Borromean windows of AABC and its parts, in Morse wells

Particles move in the three-dimensional continuum at zero total momentum, with H = Σkᵢpᵢ² + gΣxᵢⱼ v(rᵢⱼ), p = −i∇ and v(r) = 3 exp(−2r) − exp(−r). Here k = ħ²/2m is 1/3 for A, 1 for B and 1 for C, and x is 0 for AA, 1 for AB, 1 for AC and 0 for BC. Like particles are bosons. For AAB, AAC, ABC and AABC, numbered as written, bound the critical g above which H has negative spectrum. Which can be bound while none of their parts is?

Bounds are rounded outwards (lower ones down, upper ones up), which can only narrow a proved window. The table's ratios come from the printed bounds, and are also rounded outwards.

Counting nodes at zero energy shows that p² + gv first binds at g₀ ∈ [3.1332, 3.1333]. So a pair binds at g₀(kᵢ + kⱼ)/x, which is in [4.177, 4.178] for AB and [4.177, 4.178] for AC.
If the kinetic energy T is at least Σaᵢⱼpᵢⱼ², with each pᵢⱼ conjugate to rᵢⱼ, then H ≥ 0 for g ≤ g₀ min(a/x). The naive shares (kᵢ + kⱼ)/(number of bodies − 1) drop each pair's overall motion, and Hall and Post's (kᵢ + kⱼ)(mᵢ + mⱼ)/Σm do not. Better still, take a simplex with squared edges Dᵢⱼ, put (Dⱼₗ − Dᵢₗ)/2Dᵢⱼ of each spectator's pₗ into pᵢⱼ, match T whenever pᵢ = −pⱼ and the rest vanish, and tune D until a is nearly proportional to x. Shares and their equations are exact rationals, used unrounded, and decimals of a/x are rounded down. In the other direction, a trial state has negative energy above g = ⟨T⟩/⟨−Σxv⟩.

AAB. For AB, the naive a/x = 2/3 gives 2.088, and Hall and Post's 16/21 gives 2.387. Edges D₁₂ = 23 and D₁₃ = 21 give p₁₂ = (p₁ − p₂)/2 and p₁₃ = (p₁ − p₃)/2 − (1/21)p₂. Matching needs
a₁₂ + 0.5998 a₁₃ ≈ 0.6667
(1/4) a₁₂ + 1.2046 a₁₃ ≈ 1.333
so T ≈ 0.003225 p₁₂² + 1.106 (p₁₃² + p₂₃²). Now a/x ≥ 1.106, and nothing binds up to 3.465.

AAC. For AC, the naive a/x = 2/3 gives 2.088, and Hall and Post's 16/21 gives 2.387. Edges D₁₂ = 23 and D₁₃ = 21 give p₁₂ = (p₁ − p₂)/2 and p₁₃ = (p₁ − p₃)/2 − (1/21)p₂. Matching needs
a₁₂ + 0.5998 a₁₃ ≈ 0.6667
(1/4) a₁₂ + 1.2046 a₁₃ ≈ 1.333
so T ≈ 0.003225 p₁₂² + 1.106 (p₁₃² + p₂₃²). Now a/x ≥ 1.106, and nothing binds up to 3.465.

ABC. For AB and AC, the naive a/x = (2/3, 2/3) gives 2.088, and Hall and Post's (16/15, 16/15) gives 3.342. Edges D₁₂ = 35, D₁₃ = 35 and D₂₃ = 61 give p₁₂ = (p₁ − p₂)/2 + (13/35)p₃, p₁₃ = (p₁ − p₃)/2 + (13/35)p₂ and p₂₃ = (p₂ − p₃)/2. Matching needs
a₁₂ + 0.0165 a₁₃ + (1/4) a₂₃ ≈ 1.333
0.0165 a₁₂ + a₁₃ + (1/4) a₂₃ ≈ 1.333
0.7594 a₁₂ + 0.7594 a₁₃ + a₂₃ ≈ 2
so T ≈ 1.309 p₁₂² + 1.309 p₁₃² + 0.01260 p₂₃². Now a/x ≥ (1.308, 1.308), and nothing binds up to 4.098.

AABC. For AB and AC, the naive a/x = (4/9, 4/9) gives 1.392, and Hall and Post's (2/3, 2/3) gives 2.088. Edges D₁₂ = 69, D₁₃ = 82, D₁₄ = 82 and D₃₄ = 120 give p₁₂ = (p₁ − p₂)/2, p₁₃ = (p₁ − p₃)/2 + (13/164)p₂ + (19/82)p₄, p₁₄ = (p₁ − p₄)/2 + (13/164)p₂ + (19/82)p₃ and p₃₄ = (p₃ − p₄)/2. Matching needs
a₁₂ + 0.3540 a₁₃ + 0.3540 a₁₄ ≈ 0.6667
(1/4) a₁₂ + 1.3356 a₁₃ + 0.0952 a₁₄ + (1/4) a₃₄ ≈ 1.333
(1/4) a₁₂ + 0.0952 a₁₃ + 1.3356 a₁₄ + (1/4) a₃₄ ≈ 1.333
1.0708 a₁₃ + 1.0708 a₁₄ + a₃₄ ≈ 2
so T ≈ 0.009558 p₁₂² + 0.9280 (p₁₃² + p₂₃²) + 0.9280 (p₁₄² + p₂₄²) + 0.01253 p₃₄². Now a/x ≥ (0.9280, 0.9280), and nothing binds up to 2.907.

Sums of correlated Gaussians (their number and time in brackets) give upper bounds. A cluster also has negative spectrum once any part of it does, which gives the better upper bound 4.178 for ABC (from AB). The last column is the critical g relative to the g at which one of the cluster's pairs first binds, so it is at most 1.
cluster | critical g ≥ | ≤, small basis | ≤, large basis | ratio
AAB | 3.465 | 3.969 (8, 0.1 s) | 3.940 (32, 1.1 s) | [0.829, 0.944]
AAC | 3.465 | 3.969 (8, 0.1 s) | 3.940 (32, 1.0 s) | [0.829, 0.944]
ABC | 4.098 | 4.275 (8, 0.2 s) | 4.188 (32, 0.9 s) | [0.980, 1.000]
AABC | 2.907 | 3.591 (10, 0.2 s) | 3.540 (48, 8.9 s) | [0.695, 0.848]
AAB is bound with no bound part for 3.940 < g ≤ 4.177. AAC is bound with no bound part for 3.940 < g ≤ 4.177. For ABC no window below the pair's 4.177 is proved. AABC has negative spectrum before any pair does, but AAB is only excluded up to 3.465, so which of them binds first is undecided.